A waveguide of width 4 with one bulge

x | 0 | 6 | 10 | 14 | 16 | 19 | 20 | 24 | 27
ceiling | 4 | 1 | 2 | 4 | 5 | 6 | 6 | 5 | 3
floor | 0 | −1 | −1 | 0 | 1 | 1 | −1 | −2 | −1

Two hard walls run straight between these heights, and level beyond them. Bound the eigenvalues λₙ of −∇² below the continuum.

Bounds are rounded outwards (lower ones down, upper ones up), and all levels with the potential V are rounded down. Gaps and percentages come from the printed numbers.

The continuum's edge is π²/16 = 0.6168503. A cross-section of width w costs at least V = π²/w², so the lowest level of −f″ + Vf is a lower bound. Trial states f(x) times the local transverse ground state instead see W = V + (π²(a² + ab + b²)/3 + (a − b)²/4)/w², where a and b are the floor's and ceiling's slopes. So every level of −f″ + Wf is an upper bound (Born–Huang).

x | w | a, b | Ww²
0 to 6 | 4 to 2 | −1/6, −1/2 | 121π²/108 + 1/36 = 11.09
6 to 10 | 2 to 3 | 0, 1/4 | 49π²/48 + 1/64 = 10.09
10 to 14 | 3 to 4 | 1/4, 1/2 | 55π²/48 + 1/64 = 11.32
14 to 16 | 4 | 1/2, 1/2 | 5π²/4 = 12.34
16 to 19 | 4 to 5 | 0, 1/3 | 28π²/27 + 1/36 = 10.26
19 to 20 | 5 to 7 | −2, 0 | 7π²/3 + 1 = 24.03
20 to 24 | 7 | −1/4, −1/4 | 17π²/16 = 10.49
24 to 27 | 7 to 4 | 1/3, −2/3 | 10π²/9 + 1/4 = 11.22

At the energy edge − κ², the solution that decays on the left starts with f′/f = κ. By Sturm, a level lies lower exactly if f has a node or ends with f′/f < −κ. In unit steps, integrate with each step's least V at κ = 0.58, and with its largest W at κ = 0.49. The integration carries unrounded values.

to x | w there | least V | f′/f | largest W | f′/f
1 | 11/3 | 0.617 | 0.580 | 0.825 | 0.617
2 | 10/3 | 0.734 | 0.648 | 0.998 | 0.749
3 | 3 | 0.888 | 0.750 | 1.232 | 0.895
4 | 8/3 | 1.097 | 0.876 | 1.559 | 1.064
5 | 7/3 | 1.388 | 1.029 | 2.036 | 1.270
6 | 2 | 1.813 | 1.219 | 2.771 | 1.534
7 | 9/4 | 1.950 | 1.286 | 2.523 | 1.469
8 | 5/2 | 1.579 | 1.154 | 1.993 | 1.286
9 | 11/4 | 1.305 | 1.030 | 1.615 | 1.130
10 | 3 | 1.097 | 0.923 | 1.334 | 0.999
11 | 13/4 | 0.934 | 0.830 | 1.258 | 0.948
12 | 7/2 | 0.806 | 0.748 | 1.072 | 0.854
13 | 15/4 | 0.702 | 0.675 | 0.924 | 0.765
14 | 4 | 0.617 | 0.608 | 0.805 | 0.683
15 | 4 | 0.617 | 0.589 | 0.771 | 0.643
16 | 4 | 0.617 | 0.583 | 0.771 | 0.632
17 | 13/3 | 0.526 | 0.526 | 0.641 | 0.554
18 | 14/3 | 0.453 | 0.460 | 0.547 | 0.469
19 | 5 | 0.395 | 0.395 | 0.471 | 0.385
20 | 7 | 0.201 | 0.223 | 0.961 | 0.662
21 | 7 | 0.201 | 0.116 | 0.214 | 0.288
22 | 7 | 0.201 | 0.031 | 0.214 | 0.089
23 | 7 | 0.201 | −0.049 | 0.214 | −0.076
24 | 7 | 0.201 | −0.137 | 0.214 | −0.270
25 | 6 | 0.201 | −0.254 | 0.312 | −0.465
26 | 5 | 0.274 | −0.349 | 0.449 | −0.723
27 | 4 | 0.395 | −0.359 | 0.701 | −1.243

The first ends above −0.58 with no node, so no level is below 0.2804. The second ends below −0.49, so λ₁ ≤ 0.3768. These and finer steps give these levels, where with V only the first is a bound:

step | levels with V | with W
1 | 0.2848, 0.4903 | 0.3714
1/4 | 0.2961, 0.5169 | 0.3485, 0.60899
1/32 | 0.3000, 0.5256 | 0.3430, 0.5989

Cutting off a lead 1.5 widths down with a Robin wall of coefficient κ leaves a tail that costs at least its threshold minus κ². So λₙ is at least the smaller of that and the cut region's n-th level, which finite elements bound by Lehmann–Goerisch. The same functions, with tails that decay at the rate κ, give upper bounds. Binding is the edge minus the upper bound.

n | κ | lower | upper | binding/edge | gap/binding
1 | 0.5325 | 0.333150 | 0.333152 | 46.0% | 0.00070%
2 | 0.2529 | 0.552827 | 0.552829 | 10.4% | 0.0031%

Neumann cuts at x = 0 and 27 leave level 3 at or above 0.7443, so exactly two levels lie below the edge. Of the binding energies of the first two, in steps of 1/32, V gives 112% and 143%, and W gives 97% and 28%.